C–H stretches of methanetellurol with 2 quanta

In methanetellurol (SMILES C[TeH]), take 3 C–H bonds that share their C atom, namely those of the CH₃ group, and no other motion. With Δrᵢ a bond's extension and Morse parameters a = (1.94, 1.94, 1.93) Å⁻¹, let xᵢ = aᵢΔrᵢ ∈ ℝ, pᵢ = −i∂/∂xᵢ and yᵢ = 1 − exp(−xᵢ). Masses, angles and B3LYP/def2-SVP force constants, rounded, give in cm⁻¹

H = 68.2(p₁² + p₂²) + 67.5p₃² − 3.81p₁p₂ − 3.56(p₁p₃ + p₂p₃) + 36600(y₁² + y₂²) + 36700y₃² + 130y₁y₂ + 100(y₁y₃ + y₂y₃).

With eigenvalues E₀ ≤ E₁ ≤ … counted by multiplicity, enclose the cluster E₄ to E₉, in which the bonds share 2 quanta. All claims are about this model, not about experiment.

Bounds, including derived ones and the highest Ritz value, are rounded outwards (lower ones down, upper ones up), and the fraction paid for each cross term is rounded up. Percentages come from the printed numbers.

Uncoupled, the Morse levels are 3159.823(v + ½) − 68.2(v + ½)² for bonds 1, 2 and 3147.856(v + ½) − 67.5(v + ½)² for bond 3. In products of those states the cluster's diagonal energies are 10593.8 for |200⟩, |020⟩; 10730.4 for |110⟩; 10719.8 for |101⟩, |011⟩; 10574.0 for |002⟩. Moving one quantum gives elements such as ⟨200|H|110⟩ = −52.8, ⟨200|H|101⟩ = −50.1, ⟨110|H|101⟩ = −36.7 and ⟨101|H|011⟩ = −38.6; for harmonic bonds 1 and 2 with a single quantum it would be −1.905·23.17 + 65/23.17 = −41.3, where 23.17 is √(36600/68.2). The eigenvalues of this block are the usual local-mode estimate, and are not bounds.

To count levels, pay for each cross term out of its two squares (2|ab| ≤ a² + b²). That leaves (0.945, 0.945, 0.946) of the pᵢ² terms and 0.996 of the yᵢ² terms, so H is at least a sum of Morse oscillators with levels 3065.549(v + ½) − 64.449(v + ½)² for bonds 1, 2 and 3055.555(v + ½) − 63.855(v + ½)² for bond 3. It gives E₄ ≥ 10273.1, which is 232 too low. But it has just 10 states with at most 2 quanta, and the lowest of the others, |003⟩, proves E₁₀ ≥ 12945.5.

That is 2168 above the highest Ritz value in those 10 products, 10777.89, so Temple's inequality, with that Ritz vector's variance, gives E₉ ≥ 10773.33. For the other levels it would divide by spacings inside the cluster. Lehmann's method needs only the outer gap: if (H − λ)(H − 12945.5) is negative on a j-dimensional space, then E_(10−j) > λ. The table gives the distance between Lehmann's and Ritz's bounds before rounding, for three levels and for the widest in the cluster, which is also given relative to the cluster's spread of 271.

quanta in the basis | functions | E₀ | E₄ | E₉ | widest | widest/spread | time
≤ 2 | 10 | 0.060 | 8.6 | 4.5 | 8.6 | 3.2% | 40 ms
≤ 4 | 35 | 0.00050 | 1.3 | 0.56 | 1.3 | 0.48% | 60 ms
≤ 6 | 84 | 8.6×10⁻⁶ | 0.014 | 0.0091 | 0.014 | 0.0052% | 100 ms
≤ 8 | 165 | 5.2×10⁻⁷ | 0.00036 | 0.00023 | 0.00036 | 0.00013% | 400 ms

The best enclosures are 4681.99448 ≤ E₀ ≤ 4681.99449 and the following. The last column is the Ritz state's weight on products with all quanta in one bond, uncertified.

level | enclosure | block's eigenvalue | which is | weight
E₄ | [10505.2914, 10505.2919] | 10508.54 | too high | 0.65
E₅ | [10566.5837, 10566.5841] | 10568.98 | too high | 0.93
E₆ | [10578.8453, 10578.8458] | 10581.30 | too high | 0.92
E₇ | [10720.6240, 10720.6244] | 10722.36 | too high | 0.35
E₈ | [10770.9831, 10770.9835] | 10772.61 | too high | 0.08
E₉ | [10776.2050, 10776.2054] | 10777.87 | too high | 0.07

The same calculation encloses the lower clusters. The lowest 3 levels of a cluster span [118.02, 118.03] with 1 quantum and [73.553, 73.555] with 2. So for these C–H bonds the span provably shrinks from 1 to 2 quanta.

Gaps and ratios use the printed bounds unless stated. Intermediate decimals and uncertified values are each rounded from full precision.